Is there a gap in a qubit chain with the move 001 ↔ 010?

Each site of an infinite chain has the states |0⟩, |1⟩, and H = Σhᵢ, where hᵢ acts on 3 consecutive sites as P₁ + P₂, with orthogonal projectors on
P₁: |001⟩ − 2|010⟩
P₂: the span of |101⟩, |110⟩
Bound Δ, the infimum of the positive spectrum over all finite defects and domain walls between zero-energy states.

All bounds are rounded outwards (lower ones down, upper ones up). The percentage width comes from the printed bounds, as does the percentage after “at least”, which is rounded down.

The moves conserve the count N(1). Up to period 3, the repeating patterns on which no term acts are 0 and 1.

Upper bounds. H maps a finite defect in such patterns only to other shapes and positions of it, and any positive level among these is at least Δ (z is the Bloch phase per step, tried at ±1). A search of hundreds of defects for low levels gave these examples:
- …111 00 111… and …111 010 111… form a closed class, which stays in place. On it 5H = [[6,−2], [−2,19]]. Here the lowest level is (25 − √185)/10 ≤ 1.140.
- …111 000… cannot move. On it H = 1.
- …000 1 000… only hops, in steps of 1. On it 5H = 5 − 2z − 2z⁻¹. At z = 1 this is 1/5.
- …000 111… reaches more than 1000 shapes. Keeping 3, 10, 40, 200, 1000 of them, always adding the narrowest neighbour (widths up to 3, 5, 7, 10, 12), and minimizing ⟨H²⟩/⟨H⟩, which ignores zero modes, gives Δ ≤ 0.124, 0.1074, 0.106266, 0.106193, 0.106192.

On 4 sites, h₁+h₂ splits the strings on which it acts into connected classes:
0001 0010 0100: [[1,−2,0], [−2,5,−2], [0,−2,4]]/5, eigenvalues 0, 3/5, 7/5
0011 0101 (and 1 more with this spectrum): [[1,−2], [−2,9]]/5, characteristic polynomial 5x² − 10x + 1, eigenvalues (5 − 2√5)/5, (5 + 2√5)/5
0110 (and 3 more with this spectrum): 1
1101: 2

On 5 sites, h₁+h₂+h₃ has these classes:
00001 00010 00100 01000: [[1,−2,0,0], [−2,5,−2,0], [0,−2,5,−2], [0,0,−2,4]]/5, characteristic polynomial x(x − 1)(25x² − 50x + 17), eigenvalues 0, (5 − 2√2)/5, 1, (5 + 2√2)/5
00011 00101 00110 01001 01010: [[1,−2,0,0,0], [−2,10,0,−2,0], [0,0,6,0,−2], [0,−2,0,5,−2], [0,0,−2,−2,13]]/5, characteristic polynomial 625x⁵ − 4375x⁴ + 10775x³ − 11125x² + 4424x − 356, eigenvalues 0.106, 0.781, 1.12, 2.19, …
00111 01011: [[1,−2], [−2,9]]/5, characteristic polynomial 5x² − 10x + 1, eigenvalues (5 − 2√5)/5, (5 + 2√5)/5
01100 (and 5 more with this spectrum): 1
01101 (and 3 more with this spectrum): 2
10001 10010 10100: [[1,−2,0], [−2,5,−2], [0,−2,9]]/5, characteristic polynomial (x − 1)(25x² − 50x + 1), eigenvalues (5 − 2√6)/5, 1, (5 + 2√6)/5
10011 10101: [[1,−2], [−2,14]]/5, characteristic polynomial 5x² − 15x + 2, eigenvalues (15 − √185)/10, (15 + √185)/10
11001 11010: [[6,−2], [−2,14]]/5, characteristic polynomial 5x² − 20x + 16, eigenvalues (10 − 2√5)/5, (10 + 2√5)/5

Lower bounds. Let εₘ be the least nonzero level of m consecutive terms with open ends. Terms more than 2 apart commute, so their products are ≥ 0, and ‖h‖ ≤ 1. Squaring the block and adding its translates, as Knabe did, then gives Δ ≥ (mεₘ − 2²)/(m − 2), which no length below makes positive. More flexibly, a semidefinite program makes Σᵢⱼhᵢhⱼ/(m − |i − j|) − γΣhᵢ/m + Y⊗1 − 1⊗Y ≥ 0 on the block, where Y acts on the excited states of m − 1 terms, within each class of strings that they connect. Over all translates Y cancels and only distant products are missing, so H² ≥ γH and Δ ≥ γ.
m | largest matrix | εₘ ≥ | in the class of | unknowns in Y | γ | seconds
3 | 5 | 0.0202 | 10001 | 14 | 0.0969 | 0.07
4 | 9 | 0.00460 | 100001 | 46 | 0.10576 | 0.1
5 | 14 | 0.00111 | 1000001 | 136 | 0.106171 | 0.3
6 | 28 | 0.000275 | 10000001 | 415 | 0.106189 | 0.6
7 | 48 | 0.00006 | 100000001 | – | not run | 0.1
8 | 90 | 0.00001 | 1000000001 | – | not run | 0.2
9 | 165 | 0.000004 | 10000000001 | – | not run | 0.5

What mattered at m = 6. Each version of that inequality is limited by a worst block state (uncertified), whose products at distance 0, 1, … add up to about the best γ, in units of its energy. With Y = 0 it has 38, 47, 12, 3, <1, <1% of its energy on successive terms, whereas Y forces equal shares.
version | % of its energy in the leading parts of h | products by distance | γ
Y = 0 | P₁: 62, P₂: 38 | 1.000, −1.200, ≈0, ≈0, ≈0, ≈0 | none
no products beyond distance 2 | P₁: 50, P₂: 50 | 1.000, −0.894, −0.003 | 0.1029
full | P₁: 51, P₂: 49 | 1.000, −0.903, 0.007, 0.002, 0.0002, ≈0 | 0.106189

So 0.106189 ≤ Δ ≤ 0.106192, a width of 0.0028% of the upper bound. The level ε₉ ≤ 0.000005, with 37, 47, 12, 3, 1, <1, ≈0, ≈0, ≈0% of its energy on successive terms, lies at least 99% below Δ: the ends put it inside the bulk gap.